Bounds on the magnetization curve of the spin-1/2 Heisenberg antiferromagnet on the square-kagome lattice, J = (1, 1/3)

Spins 1/2 sit on the infinite square-kagome lattice (corner-sharing triangles around squares and octagons). Its 2D cell has six sites (A1, A2, B1 to B4), and B2(0,1) is B2 shifted by (0,1) cells. Each cell's twelve bonds form two symmetry classes:
class 1, J₁ = 1: A1–B1, A1–B2(0,1), A1–B3, A1–B4(0,1), A2–B1(−1,0), A2–B2(−1,0), A2–B3, A2–B4 (making a connected net)
class 2, J₂ = 1/3: B1–B2, B1–B3, B2–B4, B3–B4 (making squares)
H = Σ J Sᵢ·Sⱼ − h Σ Sᶻᵢ counts each bond once, with ħ = 1. Bound the ground-state energy per site e at every h ≥ 0, and the field h* at which all spins become polarized.

Decimal bounds and ranges are rounded outwards (lower ends down, upper ends up). Gaps and the trial energy's size come from the rounded bounds.

Let c₁, c₂ be the mean of ⟨S·S⟩ over each class, and m that of ⟨Sᶻ⟩, which by site letter is m = (1/3)m(A) + (2/3)m(B). Then e = (4/3)c₁ + (2/9)c₂ − hm. A piece with total spin T has Tᶻ ≤ T, so any rising line under its levels, plotted against T, is an operator inequality in Tᶻ. Averaged over the piece's symmetry copies, it holds for these means in any state. S₁, S₂, … are a piece's spins as listed, and a sum of spins shares its letter with its quantum number.

The bond A1–B1 has levels −3/4, 1/4 at T = 0, 1, so c₁ ≥ max[−3/4, m(A) + m(B) − 3/4].
The bond B1–B2 likewise gives c₂ ≥ max[−3/4, 2m(B) − 3/4].
(a) On the triangle {A1, B1, B3}, T = S₁+S₂+S₃ gives S₁·S₂ + S₁·S₃ + S₂·S₃ = (1/2)T(T+1) − 9/8. Its lowest level for each T is −3/4, 3/4 at T = 1/2, 3/2, and Tᶻ averages to m(A) + 2m(B). So
  2c₁ + c₂ ≥ max[−3/4, (3/2)m(A) + 3m(B) − 3/2].
(b) On the four-arm star {A1, B1, B3, B2(0,1), B4(0,1)}, K = S₂+S₃+S₄+S₅ and T = S₁+K give S₁·K = (1/2)T(T+1) − (1/2)K(K+1) − 3/8. Its lowest level for each T is −1, −3/2, 1 at T = 1/2, 3/2, 5/2, and Tᶻ averages to m(A) + 4m(B). So
  4c₁ ≥ max[−3/2, (5/2)m(A) + 10m(B) − 21/4].

Minimizing e under these, with c₁ ≤ 1/4, c₂ ≤ 1/4, |m(A)| ≤ 1/2 and |m(B)| ≤ 1/2, gives a broken line:
h | optimal c₁, c₂ | optimal m(A), m(B) | e ≥
0 to 1 | −3/8, 0 | 1/4, 1/8 | −1/2 − (1/6)h
1 to 3 | −3/8, 1/4 | 1/12, 7/24 | −4/9 − (2/9)h
above 3 | 1/4, 1/4 | 1/2, 1/2 | 7/18 − (1/2)h
As e is concave in h, and its slope is at least −1/2, only the corners need proof, each by a positive combination of the inequalities:
  h = 0: e = (2/9)(2c₁ + c₂) + (8/9)c₁ ≥ −1/6 − 1/3 = −1/2
  h = 1: e = (1/9)(4c₁ + 2c₂ − 3m(A) − 6m(B)) + (8/9)c₁ ≥ −1/3 − 1/3 = −2/3
  h = 3: e = (4/9)(−c₂) + (1/3)(4c₁ + 2c₂ − 3m(A) − 6m(B)) ≥ −1/9 − 1 = −10/9

Trial states give upper bounds. In the cone state the spins have azimuth 0° at A1, 0° at A2, 180° at B1, 180° at B2, 180° at B3, 180° at B4 in every cell, and one polar angle θ. So e ≤ −(5/18) sin²θ + (7/18) cos²θ − (1/2)h cos θ, which is least at cos θ = (3/8)h, up to 1.
State 1 has A1 and A2 down and the rest up: c₁ = −1/4, c₂ = 1/4 and m = 1/6, so e ≤ −5/18 − (1/6)h.
State 2 has all spins up: c₁ = 1/4, c₂ = 1/4 and m = 1/2, so e ≤ 7/18 − (1/2)h.

The pieces are added one at a time below. Gaps are relative to 0.277, the size of the trial energy at h = 0. The last column is what the inequalities allow once e is at most the trial energy, before that is rounded.
h | e ≥ from bonds | with (a) | with (b) | e ≤ | gap | m over its saturated value
0 | −1.167 | −0.612 | −0.500 | −0.277 (state 1) | 81% | ≤ 0.56
0.5 | −1.167 | −0.695 | −0.584 | −0.361 (state 1) | 81% | ≤ 0.60
1 | −1.167 | −0.778 | −0.667 | −0.444 (state 1) | 81% | ≤ 0.67
1.5 | −1.195 | −0.862 | −0.778 | −0.527 (state 1) | 91% | 0.03 to 0.78
2 | −1.278 | −0.945 | −0.889 | −0.652 (cone) | 86% | 0.15 to 0.92
2.5 | −1.362 | −1.028 | −1.000 | −0.863 (cone) | 49% | 0.29 to 0.99

Above h = 3 the lower bound equals the polarized state's energy, so h* ≤ 3. The cone is lower than that state up to h = 8/3. Small tilts εu, with u = 2, 2, −1, −1, −1, −1 on A1, A2, B1, B2, B3, B4, do better. As Σ(uᵢ − uⱼ)² is 72 and 0 by class, they change a cell's energy by ε²/2 times hΣSᵢuᵢ² − ΣJSᵢSⱼ(uᵢ − uⱼ)² = 6h − 18, which is negative for h < 3. So h* = 3 exactly.